Is Seidl's plan optimal for three electrons with a softened Coulomb repulsion?

On a continuous line, the unit cells from x = 0 to 7 have constant densities ρ = A 0.8, B 0.6, C 0.5, D 0.35, E 0.3, F 0.25, G 0.2. Pairs at distance d repel with w = 1/√(d² + 9). V is the least mean repulsion of any plan, a joint distribution of the 3 positions with density ρ.

Bounds on V are rounded outwards (lower ones down, upper ones up), and percentages come from the printed numbers. Numbers after “at least” are rounded down, and those after “within” up, as is the constant κ.

With ∫xρ = 7.8 and ∫x²ρ = 31.30, the mean d² of a pair is at most (31.30 − 60.84/3) ≈ 11.0, which would need a fixed centre of mass. As w is falling and convex in d², V ≥ 0.670.

The running totals of ρ are 0.8, 1.4, 1.9, 2.25, 2.55, 2.8, 3. Seidl's plan puts particles where they reach t, t + 1 and t + 2, for t uniform in (0, 1), moving linearly through
t | positions | repulsion, at the unrounded positions
0 | 0, 1.33, 3.29 | 0.809
0.25 | 0.31, 1.75, 4 | 0.778
0.4 | 0.5, 2, 4.5 | 0.754
0.55 | 0.69, 2.3, 5 | 0.732
0.8 | 1, 2.8, 6 | 0.685
0.9 | 1.17, 3, 6.5 | 0.665
1 | 1.33, 3.29, 7 | 0.645
Integrating over t gives V ≤ 0.7345908. The plan would be optimal if w were convex in d, but w is concave below d ≈ 2.12. The tangent at d = 3.82 stays under w down to 0, and using it on that stretch makes w convex and gives V ≥ 0.7151750. The two differ because neighbours come within 1.34.

A plan on cell centres becomes a continuous one, with the same distances, when all particles slide together across their cells. This one gives V ≤ 0.7370:
probability | cells | d | repulsion, rounded
0.2 | ABE | 1, 4, 3 | 0.3162 + 0.2000 + 0.2357 = 0.7519
0.15 | ACD | 2, 3, 1 | 0.2774 + 0.2357 + 0.3162 = 0.8293
0.1 | ACE | 2, 4, 2 | 0.2774 + 0.2000 + 0.2774 = 0.7548
0.05 | ACF | 2, 5, 3 | 0.2774 + 0.1715 + 0.2357 = 0.6846
0.2 | ACG | 2, 6, 4 | 0.2774 + 0.1491 + 0.2000 = 0.6265
0.1 | ADD | 3, 3, 0 | 0.2357 + 0.2357 + 0.3333 = 0.8047
0.2 | BBF | 0, 4, 4 | 0.3333 + 0.2000 + 0.2000 = 0.7333

For a lower bound, take any plan and round each coordinate up or down at random, independently and without bias, to a mesh of spacing h. That adds a variance of h²/6 on average, so if w″ ≤ κ the repulsion rises by at most κh²/6 for each pair, or κh²/2 in all. Here w″ peaks at d² = 13.5, and κ = 0.0075 suffices. Whatever the plan, each cell's weight goes equally to its ends, giving node occupations m. So for any potential u on the nodes, the rounded plan costs at least the mesh bound, Σmu + min(repulsion − Σu), minimized over all their configurations. For h = 1, with an optimal u rounded:
x = 0, 1, 2, 3, 4, 5, 6, 7: m = 0.4, 0.7, 0.55, 0.425, 0.325, 0.275, 0.225, 0.1; u = 0.1629, 0.2303, 0.2489, 0.2457, 0.1925, 0.1223, 0.0581, 0
Rounded down, Σmu is 0.57695 and the minimum is 0.15040, with particles at 0, 2 and 4.

Finer meshes, with upper bounds from sliding plans across cells of side h (the best of which stands for V in gap/V), give
h | nodes | mesh bound | κh²/2, rounded up | V ≥ | V ≤ | gap/V | time
1 | 8 | 0.7273 | 0.0038 | 0.7235 | 0.7370 | 1.8% | 0.02 s
1/2 | 15 | 0.7301 | 0.0010 | 0.7291 | 0.7325 | 0.46% | 0.01 s
1/4 | 29 | 0.73097 | 0.00024 | 0.73073 | 0.73149 | 0.10% | 0.02 s
1/8 | 57 | 0.731131 | 0.000059 | 0.731072 | 0.731273 | 0.027% | 0.05 s
1/16 | 113 | 0.731178 | 0.000015 | 0.731163 | 0.731215 | 0.0071% | 0.2 s
1/32 | 225 | 0.7311919 | 0.0000037 | 0.7311882 | 0.7312015 | 0.0018% | 1 s

In the finest mesh plan, particles can coincide, and the centre of mass has variance 0.20, against 0.44 in Seidl's. A particle's mean distance to its nearest neighbour, by its cell, is (uncertified)
cell | A | B | C | D | E | F | G
Seidl's plan | 1.53 | 1.56 | 1.68 | 2.04 | 2.49 | 2.95 | 3.48
mesh plan | 1.91 | 0.64 | 1.68 | 0.74 | 2.74 | 3.56 | 3.80

The best of these bounds are 0.7311882 ≤ V ≤ 0.7312015, so Seidl's plan is too high by at least 0.46%. Changing the range in w = 1/√(d² + s), and taking the better of the mesh h = 1/16 and the bounds from Seidl's plan:
s | V ≥ | V ≤ | Seidl's plan | which is
1 | 1.1200 | 1.1201 | 1.1201 | optimal, as the tangent at d = 1.28 leaves w unchanged at all its distances
4 | 0.9045423 | 0.9046637 | 0.9050987 | too high by at least 0.048%
25 | 0.51365 | 0.51368 | 0.51797 | too high by at least 0.83%
81 | 0.31430 | 0.31431 | 0.31583 | too high by at least 0.48%